Intermediate Hamiltonians for a sum of two powers

In the continuum in three dimensions, H = −∇² + V(r) (ħ = 1, mass ½), with V(r) = r^(5/2) + r. Bound the lowest level E with ℓ = 2 and with ℓ = 3, by splitting off a solvable harmonic Hamiltonian H₀ and projecting the rest on N functions. Errors, in brackets, are relative to the kinetic energy.

Bounds are rounded outwards (lower ones down, upper ones up). Errors come from the printed numbers.

Write H = H₀ + W with W > 0. By Cauchy–Schwarz, W ≥ Σ|i⟩(B⁻¹)ᵢⱼ⟨j| for any N functions, where Bᵢⱼ = ⟨i|1/W|j⟩. Bazley takes H₀'s lowest eigenstates, so the levels are bounded below by those of an N×N matrix, but capped at the first level of H₀ that is left out. Ritz's upper bound uses ⟨i|W|j⟩ in place of B⁻¹. Integrals and eigenvalues are enclosed in interval arithmetic, and errors are measured from the middle of a validated node count's interval. The tables give that matrix's lowest eigenvalue (the lower end of its enclosure), the cap, and the resulting bounds.

For ℓ = 2, 9.70188091 < E < 9.70188092, with a kinetic energy near 4.88, and the next level is between 15.454024 and 15.454025, with a kinetic energy near 7.98. The base potential 1.44r² leaves W = r − 1.44r² + r^(5/2). H₀'s levels begin 8.4, 13.2 and 18, and its first two reduced radial functions are r³e^(−3r²/5) and (1 − 12r²/35)r³e^(−3r²/5). In the first, ⟨1/W⟩ ≈ 0.938936, whose inverse 1.06504 replaces ⟨W⟩ ≈ 1.42180. For N = 2, with normalized functions, B ≈ [[0.9389355, 0.4311094], [0.4311094, 0.8074707]] and B⁻¹ ≈ [[1.41090, −0.753283], [−0.753283, 1.64061]].
N | matrix's lowest | cap | lower | Ritz | lower, next level
1 | 9.465 | 13.2 | 9.46 (5.0%) | 9.83 (2.6%) | 13.20 (28%)
2 | 9.70051 | 18 | 9.7005 (0.028%) | 9.70254 (0.014%) | 14.95 (6.3%)
3 | 9.701325 | 22.8 | 9.70132 (0.011%) | 9.701958 (0.0016%) | 15.430 (0.30%)
4 | 9.7018249 | 27.6 | 9.701824 (0.0012%) | 9.7018901 (0.00019%) | 15.4528 (0.015%)
6 | 9.7018568 | 37.2 | 9.701856 (0.00051%) | 9.70188126 (7.1×10⁻⁶%) | 15.453960 (0.00081%)

Lowering the base to 1.44r² − 7.2 makes W more nearly constant, but lowers the caps. In its lowest state, ⟨1/W⟩ ≈ 0.1169919, whose inverse 8.54760 replaces ⟨W⟩ ≈ 8.62180. For N = 2, with normalized functions, B ≈ [[0.116991937, 0.0101759308], [0.0101759308, 0.105896795]] and B⁻¹ ≈ [[8.6196418, −0.82828643], [−0.82828643, 9.5227489]].
N | matrix's lowest | cap | lower | Ritz | lower, next level
1 | 9.7476 | 6 | 6.00 (76%) | 9.83 (2.6%) | 6.00 (118%)
2 | 9.7017819 | 10.8 | 9.701781 (0.0020%) | 9.70254 (0.014%) | 10.80 (58%)
3 | 9.7018313 | 15.6 | 9.701831 (0.0010%) | 9.701958 (0.0016%) | 15.45379 (0.0029%)
4 | 9.70187234 | 20.4 | 9.7018723 (0.00018%) | 9.7018901 (0.00019%) | 15.453931 (0.0012%)
6 | 9.70187969 | 30 | 9.7018796 (0.000027%) | 9.70188126 (7.1×10⁻⁶%) | 15.4540180 (0.000081%)
The cap sets the lower bound on E at N = 1.
The lowered base gives the better lower bound on E at N = 2, 3, 4 and 6.

For ℓ = 3, 12.48938299 < E < 12.48938301, with a kinetic energy near 6.36, and the next level is between 18.340993 and 18.340994, with a kinetic energy near 9.53. With the base 1.44r², H₀'s levels begin 10.8, 15.6 and 20.4, and its first two reduced radial functions are r⁴e^(−3r²/5) and (1 − 4r²/15)r⁴e^(−3r²/5). In the first, ⟨1/W⟩ ≈ 0.708498, whose inverse 1.41144 replaces ⟨W⟩ ≈ 1.87642. For N = 2, with normalized functions, B ≈ [[0.7084978, 0.3335465], [0.3335465, 0.6472887]] and B⁻¹ ≈ [[1.86351, −0.960262], [−0.960262, 2.03973]].
N | matrix's lowest | cap | lower | Ritz | lower, next level
1 | 12.211 | 15.6 | 12.21 (4.4%) | 12.68 (3.0%) | 15.60 (29%)
2 | 12.48464 | 20.4 | 12.4846 (0.075%) | 12.4917 (0.036%) | 17.81 (5.6%)
3 | 12.488728 | 25.2 | 12.48872 (0.010%) | 12.489460 (0.0012%) | 18.294 (0.49%)
4 | 12.489270 | 30 | 12.48927 (0.0018%) | 12.489404 (0.00033%) | 18.33999 (0.011%)
6 | 12.48937787 | 39.6 | 12.4893778 (0.000082%) | 12.489383070 (1.1×10⁻⁶%) | 18.340934 (0.00062%)

Lowering the base to 1.44r² − 7.2 makes W more nearly constant, but lowers the caps. In its lowest state, ⟨1/W⟩ ≈ 0.11155267, whose inverse 8.96438 replaces ⟨W⟩ ≈ 9.07642. For N = 2, with normalized functions, B ≈ [[0.11155267, 0.011640534], [0.011640534, 0.10090979]] and B⁻¹ ≈ [[9.073598, −1.046693], [−1.046693, 10.03058]].
N | matrix's lowest | cap | lower | Ritz | lower, next level
1 | 12.5644 | 8.4 | 8.40 (64%) | 12.68 (3.0%) | 8.40 (104%)
2 | 12.489202 | 13.2 | 12.48920 (0.0029%) | 12.4917 (0.036%) | 13.20 (54%)
3 | 12.4893298 | 18 | 12.489329 (0.00085%) | 12.489460 (0.0012%) | 18.00 (3.6%)
4 | 12.4893651 | 22.8 | 12.489365 (0.00028%) | 12.489404 (0.00033%) | 18.340901 (0.00097%)
6 | 12.489382712 | 32.4 | 12.48938271 (4.6×10⁻⁶%) | 12.489383070 (1.1×10⁻⁶%) | 18.340980 (0.00014%)
The cap sets the lower bound on E at N = 1.
The lowered base gives the better lower bound on E at N = 2, 3, 4 and 6.